The saturation field of a spin-(½, 1, ½) Heisenberg strip with three sites, one triangle and seven squares per cell

Each cell n ∈ ℤ has spins aₙ, bₙ and cₙ of lengths ½, 1 and ½ (ħ = 1), and

H = H₀ − h Sᶻ_total, with H₀ = Σₙ [−0.5 (aₙ·bₙ + bₙ·cₙ + aₙ·cₙ + bₙ·bₙ₊₁) + aₙ·aₙ₊₁ + cₙ·cₙ₊₁ + cₙ·aₙ₊₂].

Bracket h_sat, the least h at which the polarized state is a ground state.

Bounds are rounded outwards (lower ones down, upper ones up), but values after ≈ are rounded to the nearest. Excesses come from the printed numbers.

The polarized state has ⟨H₀⟩ = −2 × 0.5 × 1/2 − 0.5 × 1/4 + 3 × 1/4 − 0.5 × 1 = −0.375 per cell. A magnon (one spin lowered by a step) of momentum k costs an eigenvalue of h + T, where the Hermitian matrix T has

T_aa = −0.75 + cos k, T_bb = 1.5 − cos k, T_cc = −0.75 + cos k, T_ab = −0.25√2, T_ac = −0.25 + 0.5 e^(−2ik), T_bc = −0.25√2.

With u = cos k, det(h + T) = h³ + uh² − 0.5u²h + 3uh − 2.5h − 1.5u³ + 4u² − 2.5u. This is h²(h + 1) at k = 0 and (h − 2)(h² + h − 4) at k = π. Over all k, the largest root in h occurs at k ≈ 0.814π. Below it a magnon lowers the energy, so h_sat ≥ h₁ ≈ 2.07987.

For each spin let ν = s − Sᶻ and β = S⁺/√(2s). Then, summing the quadratic form over sites, H = const + β†(h + T)β + V, with

V = Σₙ [−0.5 [ν(aₙ)ν(bₙ) + ν(bₙ)ν(cₙ) + ν(aₙ)ν(cₙ) + ν(bₙ)ν(bₙ₊₁)] + ν(aₙ)ν(aₙ₊₁) + ν(cₙ)ν(cₙ₊₁) + ν(cₙ)ν(aₙ₊₂) + (h + 1.5) ν(bₙ)(ν(bₙ) − 1)/2].

Magnons attract through ν(aₙ)ν(bₙ), ν(bₙ)ν(cₙ), ν(aₙ)ν(cₙ) and ν(bₙ)ν(bₙ₊₁), so h₁ might not suffice.

From above, H is the sum of the translates of

K = −(1/2) (a₂·b₂ + a₂·c₂ + b₁·b₂) − (1/4) (b₁·c₁ + b₂·c₂) + a₂·a₃ + c₁·c₂ + c₁·a₃ − h[(1/2) (aᶻ₂ + aᶻ₃ + bᶻ₁ + bᶻ₂ + cᶻ₁ + cᶻ₂)],

whose polarized state lies below all its states with 1, 2, 3 and 4 magnons beyond h ≈ 3.056, 1.762, 1.174 and 0.881 respectively (no larger number needs more than the highest of these), so h_sat ≤ 3.056. Longer runs of sites in the order a₁, b₁, c₁, a₂, …, and added terms that cancel between translates, give these upper bounds:

best cluster tried of each length | equal shares | best terms added | excess over 2.07987 | time
b₁…a₃ | 3.056 | 2.0890 | 0.44% | 0.1 s
a₁…a₃ | 3.298 | 2.07988 | 0.00048% | 0.2 s

So 2.07987 ≤ h_sat ≤ 2.07988, which is within 0.00001 of h₁. The upper bound comes from the row a₁…a₃, by a separate certificate that is not printed.

With coupling g on aₙ·aₙ₊₁ + cₙ·cₙ₊₁ + cₙ·aₙ₊₂:

g | h₁ | reached at | best upper bound on c₁…a₄
0.25 | 0.1921 | k ≈ 0.666π | 0.1921
0.5 | 0.7810 | k ≈ 0.730π | 0.7811
1.5 | 3.5028 | k ≈ 0.922π | 3.5032
2 | 5 | k = π | 5.0001
3 | 8 | k = π | 8.0001